Rotating before bounding: the Majorana–Hubbard model on a graph of six sites and eight bonds

The γᵢ are Hermitian, with γᵢγⱼ + γⱼγᵢ = 2δᵢⱼ, and act on 8 states, of both fermion parities. A string is a Hermitian product such as iγ₁γ₂, and squares to 1. Enclose the lowest eigenvalue E₀ of
  (a) H = iγ₁γ₂ − iγ₂γ₃ − iγ₂γ₄ + 2iγ₂γ₅ + 2iγ₃γ₄ − iγ₃γ₅ − iγ₄γ₅ + iγ₅γ₆ + 3γ₁γ₂γ₅γ₆
  (b) H = −2iγ₁γ₂ + 2iγ₂γ₃ + 2iγ₂γ₄ − 2iγ₂γ₅ + iγ₃γ₄ + 2iγ₃γ₅ + 2iγ₄γ₅ − 2iγ₅γ₆ − γ₂γ₄γ₅γ₆

Bounds, including intermediate ones, are rounded outwards (lower ones down, upper ones up). Percentages come from the rounded numbers as printed.

(a) A sum Σ aP of mutually anticommuting strings squares to Σ a², so it is at least −√(Σ a²). Splitting the terms into such groups,
  −iγ₂γ₃ − iγ₂γ₄ + 3γ₁γ₂γ₅γ₆ ≥ −√(1 + 1 + 9) = −√11
  2iγ₂γ₅ − iγ₃γ₅ − iγ₄γ₅ + iγ₅γ₆ ≥ −√(4 + 1 + 1 + 1) = −√7
  iγ₁γ₂ + 2iγ₃γ₄ ≥ −3 (term by term)
and E₀ ≥ −3 − √7 − √11 ≥ −8.9624.

A unitary U = exp(iθG/2) keeps the spectrum but changes this bound, so G and θ can be chosen to improve it. A string P that anticommutes with G becomes U†PU = cP + i·sPG, where c = cos θ and s = sin θ. G = iγ₁γ₅ with c = 0.96, s = 0.28 sends
  iγ₁γ₂ → (24i/25)γ₁γ₂ + (7i/25)γ₂γ₅, 2iγ₂γ₅ → (48i/25)γ₂γ₅ − (14i/25)γ₁γ₂, −iγ₃γ₅ → −(24i/25)γ₃γ₅ + (7i/25)γ₁γ₃, −iγ₄γ₅ → −(24i/25)γ₄γ₅ + (7i/25)γ₁γ₄, iγ₅γ₆ → (24i/25)γ₅γ₆ + (7i/25)γ₁γ₆
and gives H′ = (2i/5)γ₁γ₂ + (11i/5)γ₂γ₅ − iγ₂γ₃ − iγ₂γ₄ + 2iγ₃γ₄ − (24i/25)γ₃γ₅ + (7i/25)γ₁γ₃ − (24i/25)γ₄γ₅ + (7i/25)γ₁γ₄ + (24i/25)γ₅γ₆ + (7i/25)γ₁γ₆ + 3γ₁γ₂γ₅γ₆.
G = iγ₄γ₅ with c = 0.6, s = −0.8 sends
  (11i/5)γ₂γ₅ → (33i/25)γ₂γ₅ − (44i/25)γ₂γ₄, −iγ₂γ₄ → −(3i/5)γ₂γ₄ − (4i/5)γ₂γ₅, 2iγ₃γ₄ → (6i/5)γ₃γ₄ + (8i/5)γ₃γ₅, −(24i/25)γ₃γ₅ → −(72i/125)γ₃γ₅ + (96i/125)γ₃γ₄, (7i/25)γ₁γ₄ → (21i/125)γ₁γ₄ + (28i/125)γ₁γ₅, (24i/25)γ₅γ₆ → (72i/125)γ₅γ₆ − (96i/125)γ₄γ₆, 3γ₁γ₂γ₅γ₆ → 1.8γ₁γ₂γ₅γ₆ − 2.4γ₁γ₂γ₄γ₆
and gives H″ = (2i/5)γ₁γ₂ + (13i/25)γ₂γ₅ − (59i/25)γ₂γ₄ − iγ₂γ₃ + (246i/125)γ₃γ₄ + (128i/125)γ₃γ₅ + (7i/25)γ₁γ₃ − (24i/25)γ₄γ₅ + (21i/125)γ₁γ₄ + (28i/125)γ₁γ₅ + (72i/125)γ₅γ₆ − (96i/125)γ₄γ₆ + (7i/25)γ₁γ₆ + 1.8γ₁γ₂γ₅γ₆ − 2.4γ₁γ₂γ₄γ₆.

Grouping again,
  (2i/5)γ₁γ₂ + (7i/25)γ₁γ₆ ≥ −0.489
  (7i/25)γ₁γ₃ − iγ₂γ₃ − 2.4γ₁γ₂γ₄γ₆ + 1.8γ₁γ₂γ₅γ₆ ≥ −3.175
  (21i/125)γ₁γ₄ − (59i/25)γ₂γ₄ + (246i/125)γ₃γ₄ − (24i/25)γ₄γ₅ − (96i/125)γ₄γ₆ ≥ −3.314
  (28i/125)γ₁γ₅ + (13i/25)γ₂γ₅ + (128i/125)γ₃γ₅ + (72i/125)γ₅γ₆ ≥ −1.305
so E₀ ≥ −8.283.

For an upper bound, use the original H and start from the state with iγ₃γ₄ = iγ₂γ₅ = iγ₁γ₆ = −1. Apply U in turn for
  G = iγ₁γ₅, c₁ = 21/29, s₁ = 20/29
  G = iγ₃γ₅, c₂ = 40/41, s₂ = 9/41
Only products of the fixed strings have nonzero means in the starting state, so ⟨iγ₁γ₂⟩ = −s₁ = −20/29, ⟨iγ₂γ₃⟩ = c₁s₂ = 189/1189, ⟨iγ₂γ₄⟩ = ⟨iγ₃γ₅⟩ = 0, ⟨iγ₂γ₅⟩ = −c₁c₂ = −840/1189, ⟨iγ₃γ₄⟩ = ⟨γ₁γ₂γ₅γ₆⟩ = −c₂ = −40/41, ⟨iγ₄γ₅⟩ = s₂ = 9/41, ⟨iγ₅γ₆⟩ = −s₁c₂ = −800/1189. This gives ⟨H⟩ = −20/29 − 189/1189 + 2·(−840/1189) + 2·(−40/41) − 9/41 − 800/1189 + 3·(−40/41) = −9550/1189 ≤ −8.0319.

Hence −8.283 ≤ E₀ ≤ −8.0319, a gap of 3.1% of the trial energy's depth below the spectrum's mean (at 0). Numerically (uncertified) E₀ ≈ −8.1074, so the lower bound has 70% of the slack.

(b) Grouping the terms,
  −2iγ₁γ₂ + 2iγ₂γ₃ + 2iγ₂γ₄ ≥ −√(4 + 4 + 4) = −2√3
  iγ₃γ₄ − γ₂γ₄γ₅γ₆ ≥ −√(1 + 1) = −√2
  −2iγ₂γ₅ + 2iγ₃γ₅ + 2iγ₄γ₅ − 2iγ₅γ₆ ≥ −√(4 + 4 + 4 + 4) = −4
and E₀ ≥ −4 − √2 − 2√3 ≥ −8.8784.

G = iγ₂γ₅ with c = 0.6, s = −0.8 sends
  −2iγ₁γ₂ → −(6i/5)γ₁γ₂ − (8i/5)γ₁γ₅, 2iγ₂γ₃ → (6i/5)γ₂γ₃ − (8i/5)γ₃γ₅, 2iγ₂γ₄ → (6i/5)γ₂γ₄ − (8i/5)γ₄γ₅, 2iγ₃γ₅ → (6i/5)γ₃γ₅ + (8i/5)γ₂γ₃, 2iγ₄γ₅ → (6i/5)γ₄γ₅ + (8i/5)γ₂γ₄, −2iγ₅γ₆ → −(6i/5)γ₅γ₆ + (8i/5)γ₂γ₆
and gives H′ = −(6i/5)γ₁γ₂ − (8i/5)γ₁γ₅ + (14i/5)γ₂γ₃ − (2i/5)γ₃γ₅ + (14i/5)γ₂γ₄ − (2i/5)γ₄γ₅ − 2iγ₂γ₅ + iγ₃γ₄ − (6i/5)γ₅γ₆ + (8i/5)γ₂γ₆ − γ₂γ₄γ₅γ₆.

Grouping again,
  −(6i/5)γ₁γ₂ + (14i/5)γ₂γ₃ + (14i/5)γ₂γ₄ − 2iγ₂γ₅ + (8i/5)γ₂γ₆ ≥ −4.867
  iγ₃γ₄ − γ₂γ₄γ₅γ₆ ≥ −1.415
  −(8i/5)γ₁γ₅ − (2i/5)γ₃γ₅ − (2i/5)γ₄γ₅ − (6i/5)γ₅γ₆ ≥ −2.079
so E₀ ≥ −8.361.

For an upper bound, use the original H and start from the uniform mixture with iγ₁γ₂ = 1, iγ₄γ₅ = −1. Apply U in turn for
  G = iγ₄γ₆, c₁ = 21/29, s₁ = 20/29
  G = γ₁γ₄γ₅γ₆, c₂ = 3/5, s₂ = −4/5
  G = iγ₃γ₄, c₃ = 4/5, s₃ = −3/5
  G = iγ₂γ₅, c₄ = 24/25, s₄ = 7/25
Then ⟨iγ₁γ₂⟩ = c₂c₄ = 72/125, ⟨iγ₂γ₃⟩ = −s₁s₂s₃c₄ + c₁s₃s₄ = −1593/3625, ⟨iγ₂γ₄⟩ = s₁s₂c₃c₄ − c₁c₃s₄ = −2124/3625, ⟨iγ₂γ₅⟩ = ⟨iγ₃γ₄⟩ = 0, ⟨iγ₃γ₅⟩ = c₁s₃c₄ + s₁s₂s₃s₄ = −1176/3625, ⟨iγ₄γ₅⟩ = −c₁c₃c₄ − s₁s₂c₃s₄ = −1568/3625, ⟨iγ₅γ₆⟩ = s₁c₄ − c₁s₂s₄ = 2988/3625, ⟨γ₂γ₄γ₅γ₆⟩ = −s₂c₃ = 16/25. This gives ⟨H⟩ = −2·(72/125) + 2·(−1593/3625) + 2·(−2124/3625) + 2·(−1176/3625) + 2·(−1568/3625) − 2·(2988/3625) − 16/25 ≤ −7.0052.

Hence −8.361 ≤ E₀ ≤ −7.0052, a gap of 19% of the trial energy's depth below the spectrum's mean (at 0). Numerically E₀ ≈ −7.7410, so the upper bound has 54% of the slack.